A lower bound worked in full for CF₂⁺ with F1–C–F2 at 90°, (5e, 4o)

The model geometry is C2v, with these bond lengths in Å: each C–F 1.21. Angle: F1–C–F2 125°. From there the angle F1–C–F2 is set to 90°. H is the Coulomb Hamiltonian of 5 electrons in the 4 natural orbitals of a ²A₁ CASSCF/cc-pVDZ solution, with 9 inner orbitals (5 a₁, 4 b₂) kept full.

Orbitals (C2v labels; main atomic weights):
1 (b₁): π(C–F); F 2p 77%, C 2p 22%
2 (a₂): nonbonding π; F 2p 100%
3 (a₁): on C; C 2p 48%, C 2s 42%
4 (b₁): π*(C–F); C 2p 67%, F 2p 18%, non-valence 15%

With E_pq = Σ_σ a†_pσ a_qσ, and leaving out the constant energy of the nuclei and inner orbitals, H = Σ h_pq E_pq + ½ Σ (pq|rs)(E_pq E_rs − δ_qr E_ps). The integrals below, rounded to whole millihartrees (mEh), define this finite model, whose lower bounds say nothing about the continuum. Those not related to them by permutation symmetry are zero.
h₁₁ = −2977, h₂₂ = −2863, h₃₃ = −2520, h₄₄ = −2270, h₁₄ = −119
(11|11) = 541, (22|22) = 615, (33|33) = 691, (44|44) = 561, (11|22) = 563, (11|33) = 396, (11|44) = 523, (22|33) = 356, (22|44) = 518, (33|44) = 480
(12|12) = 247, (13|13) = 11, (14|14) = 115, (23|23) = 3, (24|24) = 128, (34|34) = 35
(11|14) = 70, (12|24) = 165, (13|34) = −15, (14|22) = 127, (14|33) = −65, (14|44) = 18

Enclose its lowest doublet energy E by a trial state and a certificate short enough to check.

Energy bounds are rounded outwards (lower ones down, upper ones up), and floors on eigenvalues and the certificate's constant are rounded down. Gaps come from the printed energies.

The determinant Φ with occupations |2210⟩ has E₀ = 2h₁₁ + 2h₂₂ + h₃₃ + (11|11) + (22|22) + 4(11|22) + 2(11|33) + 2(22|33) − 2(12|12) − (13|13) − (23|23) = −9796. These orthogonal functions have its spin:
E₄₂²Φ/2, with coupling to Φ (24|24) = 128, lies −2h₂₂ + 2h₄₄ − (22|22) + (44|44) − 4(11|22) + 4(11|44) − 2(22|33) + 2(33|44) + 2(12|12) − 2(14|14) + (23|23) − (34|34) = 1452 above it
E₄₁²Φ/2, with coupling to Φ (14|14) = 115, lies −2h₁₁ + 2h₄₄ − (11|11) + (44|44) − 4(11|22) − 2(11|33) + 4(22|44) + 2(33|44) + 2(12|12) + (13|13) − 2(24|24) − (34|34) = 1636 above it
E₄₃E₃₁Φ, with squared norm 2 and coupling to Φ h₁₄ + (11|14) − (12|24) + (13|34) + 2(14|22) + (14|33) = −40
On Φ and these, H − E₀ has the lower triangle [0; 128, 1452; 115, 247, 1636; −40, −165, −47, 1570]. The coefficients 1, −0.08, −0.06, 0.02 give E ≤ −9796 − 17.0576/1.0108 ≤ −9812.87. Full CI, which is numerically exact, gives E ≤ −9813.087, so the correlation energy E₀ − E is 17.087 mEh.

On 5 electrons, H is a sum over pairs of K = (h + h′)/4 + v, where h and h′ act on the pair's two electrons and v is their repulsion. A doublet has on average 4 singlet and 6 triplet pairs. Each costs at least K's lowest eigenvalue for its spin (the D condition). The normalized pair 11 has 2×(−2977)/4 + 541 = −947.5, and 12 has (−2977 − 2863)/4 + 563 ± 247. Here are K's blocks, as rounded lower triangles, each with a floor on its eigenvalues that was proved by exact elimination.
Singlet 11, 14, 22, 33, 44: [−947.5; 56.9, −673.8; 247.0, 233.3, −816.5; 11.0, −21.2, 3.0, −569.0; 115.0, −16.6, 128.0, 35.0, −574.0] ≥ −1161.5
Singlet 12, 24: [−650.0; 262.3, −637.3] ≥ −906.1
Singlet 13, 34: [−967.3; −109.8, −682.5] ≥ −1004.8
Singlet 23: at least −986.8
Triplet 12, 24: [−1144.0; 67.8, −893.3] ≥ −1161.2
Triplet 13, 34: [−989.3; 79.8, −752.5] ≥ −1013.7
Triplet 14: at least −903.8
Triplet 23: at least −992.8
So E ≥ −4×1161.5 − 6×1161.2 = −11613.2, a gap of 10535% of the correlation energy.

Holes give the Q condition. The full shell has the Fock elements F₁₁ = −2977 + 541 + 2×563 − 247 + 2×396 − 11 + 2×523 − 115 = 155, F₂₂ = −2863 + 615 + 2×563 − 247 + 2×356 − 3 + 2×518 − 128 = 248, F₃₃ = −2520 + 691 + 2×396 − 11 + 2×356 − 3 + 2×480 − 35 = 586, F₄₄ = −2270 + 561 + 2×523 − 115 + 2×518 − 128 + 2×480 − 35 = 1055 and F₁₄ = −57, and the energy tr(h + F) = −8586. Its 3 holes have −F for h and the same repulsion, and form 1.5 singlet and 1.5 triplet pairs.
Singlet 11, 14, 22, 33, 44: [386.0; 139.3, 33.0; 247.0, 233.3, 367.0; 11.0, −21.2, 3.0, 105.0; 115.0, 65.8, 128.0, 35.0, −494.0] ≥ −523.2
Singlet 12, 24: [608.5; 320.5, −5.5] ≥ −142.4
Singlet 13, 34: [36.5; −51.5, −305.5] ≥ −313.1
Singlet 23: −58.0
Triplet 12, 24: [114.5; 9.5, −261.5] ≥ −261.8
Triplet 13, 34: [14.5; 21.5, −375.5] ≥ −376.7
Triplet 14: −197.0
Triplet 23: −64.0
So E ≥ −8586 − 1.5×523.2 − 1.5×376.7 ≥ −9935.9, a gap of 719%.

Subtracting squares first does better. Let γ_pq = ⟨E_pq⟩ and Γ_pq,rs = Σ_στ ⟨a†_pσ a†_qτ a_sτ a_rσ⟩ = Γ_qp,sr = Γ_rs,pq in a real state, so that ⟨H⟩ = Σ h_pq γ_pq + ½ Σ (pr|qs) Γ_pq,rs. ‖B‖² is ⟨B†B⟩ summed over any spin components, P†_pq = a†_p↑a†_q↓ + a†_q↑a†_p↓ (one term if p = q), and σ_pq = a†_p σ a_q with Pauli's matrices.
s₁ = ‖P†₁₂ + 0.85P†₂₄‖² = 3.445 − γ₁₁ − 1.7225γ₂₂ − 0.7225γ₄₄ − 1.7γ₁₄ + Γ₁₂,₁₂ + Γ₁₂,₂₁ + 0.7225Γ₂₄,₂₄ + 0.7225Γ₂₄,₄₂ + 1.7Γ₁₂,₂₄ + 1.7Γ₁₂,₄₂
s₂ = ‖P†₂₂ + 0.73P†₁₄ + 0.64P†₁₁ + 0.12P†₄₄‖² = 2.4898 − 0.9425γ₁₁ − γ₂₂ − 0.5473γ₄₄ − 1.1096γ₁₄ + 0.2048Γ₁₁,₁₁ + 0.5329Γ₁₄,₁₄ + 0.5329Γ₁₄,₄₁ + 0.5Γ₂₂,₂₂ + 0.0072Γ₄₄,₄₄ + 0.9344Γ₁₁,₁₄ + 0.64Γ₁₁,₂₂ + 0.0768Γ₁₁,₄₄ + 1.46Γ₁₄,₂₂ + 0.1752Γ₁₄,₄₄ + 0.12Γ₂₂,₄₄
s₃ = ‖E₃₄ − 0.52E₁₃ − 0.07E₃₁‖² = 0.0049γ₁₁ + 0.2704γ₃₃ + γ₄₄ − 0.14γ₁₄ + 0.2753Γ₁₃,₃₁ + Γ₃₄,₄₃ + 0.0728Γ₁₁,₃₃ − 0.14Γ₁₃,₃₄ − 1.04Γ₁₄,₃₃
s₄ = ‖E₂₄ − 0.37E₁₂ − 0.17E₂₁ + 0.1E₄₂‖² = 0.0289γ₁₁ + 0.1469γ₂₂ + γ₄₄ − 0.34γ₁₄ + 0.1658Γ₁₂,₂₁ + 1.01Γ₂₄,₄₂ + 0.1258Γ₁₁,₂₂ − 0.414Γ₁₂,₂₄ − 0.774Γ₁₄,₂₂ + 0.2Γ₂₂,₄₄
s₅ = ‖P†₃₃ + 0.05P†₁₁‖² = 1.0025 − 0.0025γ₁₁ − γ₃₃ + 0.00125Γ₁₁,₁₁ + 0.5Γ₃₃,₃₃ + 0.05Γ₁₁,₃₃
s₆ = ‖σ₁₄ − 0.14σ₄₄ − 0.06σ₄₁ + 0.05σ₃₃‖² = 0.0108γ₁₁ + 0.0075γ₃₃ + 3.0588γ₄₄ + 0.0504γ₁₄ − 2.0072Γ₁₄,₁₄ − 1.0036Γ₁₄,₄₁ − 0.0075Γ₃₃,₃₃ + 0.014Γ₃₄,₃₄ + 0.028Γ₃₄,₄₃ − 0.0588Γ₄₄,₄₄ + 0.36Γ₁₁,₄₄ − 0.188Γ₁₃,₃₄ − 0.094Γ₁₃,₄₃ + 0.7896Γ₁₄,₄₄
s₇ = ‖P†₁₄ − 0.51P†₂₂ − 0.33P†₁₁ − 0.08P†₄₄‖² = 2.3754 − 1.1089γ₁₁ − 0.2601γ₂₂ − 1.0064γ₄₄ + 0.82γ₁₄ + 0.05445Γ₁₁,₁₁ + Γ₁₄,₁₄ + Γ₁₄,₄₁ + 0.13005Γ₂₂,₂₂ + 0.0032Γ₄₄,₄₄ − 0.66Γ₁₁,₁₄ + 0.1683Γ₁₁,₂₂ + 0.0264Γ₁₁,₄₄ − 1.02Γ₁₄,₂₂ − 0.16Γ₁₄,₄₄ + 0.0408Γ₂₂,₄₄
s₈ = ‖σ₄₄ + 0.31σ₂₂‖² = 0.2883γ₂₂ + 3γ₄₄ − 0.2883Γ₂₂,₂₂ − 0.62Γ₂₄,₂₄ − 1.24Γ₂₄,₄₂ − 3Γ₄₄,₄₄
s₉ = ‖E₁₂ + 0.34E₂₄ − 0.15E₂₁ + 0.02E₄₂‖² = 0.0225γ₁₁ + 1.0004γ₂₂ + 0.1156γ₄₄ − 0.102γ₁₄ + 1.0225Γ₁₂,₂₁ + 0.116Γ₂₄,₄₂ − 0.3Γ₁₁,₂₂ − 0.062Γ₁₂,₂₄ + 0.674Γ₁₄,₂₂ + 0.0136Γ₂₂,₄₄

In ⟨H⟩ − 218.3s₁ − 339s₂ − 27.8s₃ − 98s₄ − 145.7s₅ − 126s₆ − 94s₇ − 105.8s₈ − 9s₉, these coefficients change:
constant: −3.445×218.3 − 2.4898×339 − 1.0025×145.7 − 2.3754×94 ≥ −1965.44
γ₁₁: −2977 + 218.3 + 0.9425×339 − 0.0049×27.8 − 0.0289×98 + 0.0025×145.7 − 0.0108×126 + 1.1089×94 − 0.0225×9 ≈ −2339.12
γ₂₂: −2863 + 1.7225×218.3 + 339 − 0.1469×98 + 0.2601×94 − 0.2883×105.8 − 1.0004×9 ≈ −2177.43
γ₃₃: −2520 − 0.2704×27.8 + 145.7 − 0.0075×126 ≈ −2382.76
γ₄₄: −2270 + 0.7225×218.3 + 0.5473×339 − 27.8 − 98 − 3.0588×126 + 1.0064×94 − 3×105.8 − 0.1156×9 ≈ −2661.79
γ₁₄: −238 + 1.7×218.3 + 1.1096×339 + 0.14×27.8 + 0.34×98 − 0.0504×126 − 0.82×94 + 0.102×9 ≈ 463.96
Γ₁₁,₁₁: 270.5 − 0.2048×339 − 0.00125×145.7 − 0.05445×94 ≈ 195.77
Γ₁₂,₁₂: 563 − 218.3 = 344.7
Γ₁₂,₂₁: 247 − 218.3 − 0.1658×98 − 1.0225×9 ≈ 3.25
Γ₁₃,₃₁: 11 − 0.2753×27.8 ≈ 3.35
Γ₁₄,₁₄: 523 − 0.5329×339 + 2.0072×126 − 94 ≈ 501.25
Γ₁₄,₄₁: 115 − 0.5329×339 + 1.0036×126 − 94 ≈ −33.2
Γ₂₂,₂₂: 307.5 − 0.5×339 − 0.13005×94 + 0.2883×105.8 ≈ 156.28
Γ₂₄,₂₄: 518 − 0.7225×218.3 + 0.62×105.8 ≈ 425.87
Γ₂₄,₄₂: 128 − 0.7225×218.3 − 1.01×98 + 1.24×105.8 − 0.116×9 ≈ 1.45
Γ₃₃,₃₃: 345.5 − 0.5×145.7 + 0.0075×126 ≈ 273.6
Γ₃₄,₃₄: 480 − 0.014×126 ≈ 478.24
Γ₃₄,₄₃: 35 − 27.8 − 0.028×126 ≈ 3.67
Γ₄₄,₄₄: 280.5 − 0.0072×339 + 0.0588×126 − 0.0032×94 + 3×105.8 ≈ 602.57
Γ₁₁,₁₄: 140 − 0.9344×339 + 0.66×94 ≈ −114.72
Γ₁₁,₂₂: 247 − 0.64×339 − 0.1258×98 − 0.1683×94 + 0.3×9 ≈ 4.59
Γ₁₁,₃₃: 11 − 0.0728×27.8 − 0.05×145.7 ≈ 1.69
Γ₁₁,₄₄: 115 − 0.0768×339 − 0.36×126 − 0.0264×94 ≈ 41.12
Γ₁₂,₂₄: 330 − 1.7×218.3 + 0.414×98 + 0.062×9 = 0.02
Γ₁₂,₄₂: 254 − 1.7×218.3 = −117.11
Γ₁₃,₃₄: −30 + 0.14×27.8 + 0.188×126 = −2.42
Γ₁₃,₄₃: −130 + 0.094×126 ≈ −118.16
Γ₁₄,₂₂: 330 − 1.46×339 + 0.774×98 + 1.02×94 − 0.674×9 ≈ 0.73
Γ₁₄,₃₃: −30 + 1.04×27.8 ≈ −1.09
Γ₁₄,₄₄: 36 − 0.1752×339 − 0.7896×126 + 0.16×94 ≈ −107.84
Γ₂₂,₄₄: 128 − 0.12×339 − 0.2×98 − 0.0408×94 − 0.0136×9 ≈ 63.76
Sharing each, unrounded, among its equal moments gives new integrals, and a new K.
Singlet 11, 14, 22, 33, 44: [−778.02; 0.90, −782.17; 4.59, 0.51, −776.16; 1.69, −0.77, 3.00, −644.19; 41.12, 5.76, 63.76, 35.00, −125.76] ≥ −782.67
Singlet 12, 24: [−781.19; −0.55, −782.48] ≥ −782.69
Singlet 13, 34: [−781.12; −2.29, −779.23] ≥ −782.66
Singlet 23: at least −781.05
Triplet 12, 24: [−787.69; 0.57, −785.38] ≥ −787.83
Triplet 13, 34: [−787.82; −0.13, −786.57] ≥ −787.84
Triplet 14: at least −715.78
Triplet 23: at least −787.05
So E ≥ −1965.44 − 4×782.69 − 6×787.84 = −9823.24, a gap of 59%, and with the short trial state −9823.24 ≤ E ≤ −9812.87.

What each square buys, with the weights optimized afresh each time:
square | E ≥ with those up to it | E ≥ with all but it
s₁ | −10712 | −10491
s₂ | −10164 | −10507
s₃ | −10085 | −9850.3
s₄ | −10056 | −9917.2
s₅ | −10011.4 | −10009.6
s₆ | −9985.0 | −9977.9
s₇ | −9932.1 | −9919.8
s₈ | −9839.7 | −9930.4
s₉ | −9822.6 | −9839.7

A semidefinite program over all squares of aa, a†a† and a†a (DQG) certifies −9813.902 (a gap of 4.8%, in 0.03 s). Adding T1 and T2′, the sums of two squares of cubic operators whose three-electron terms cancel, gives −9813.088 (exact but for rounding).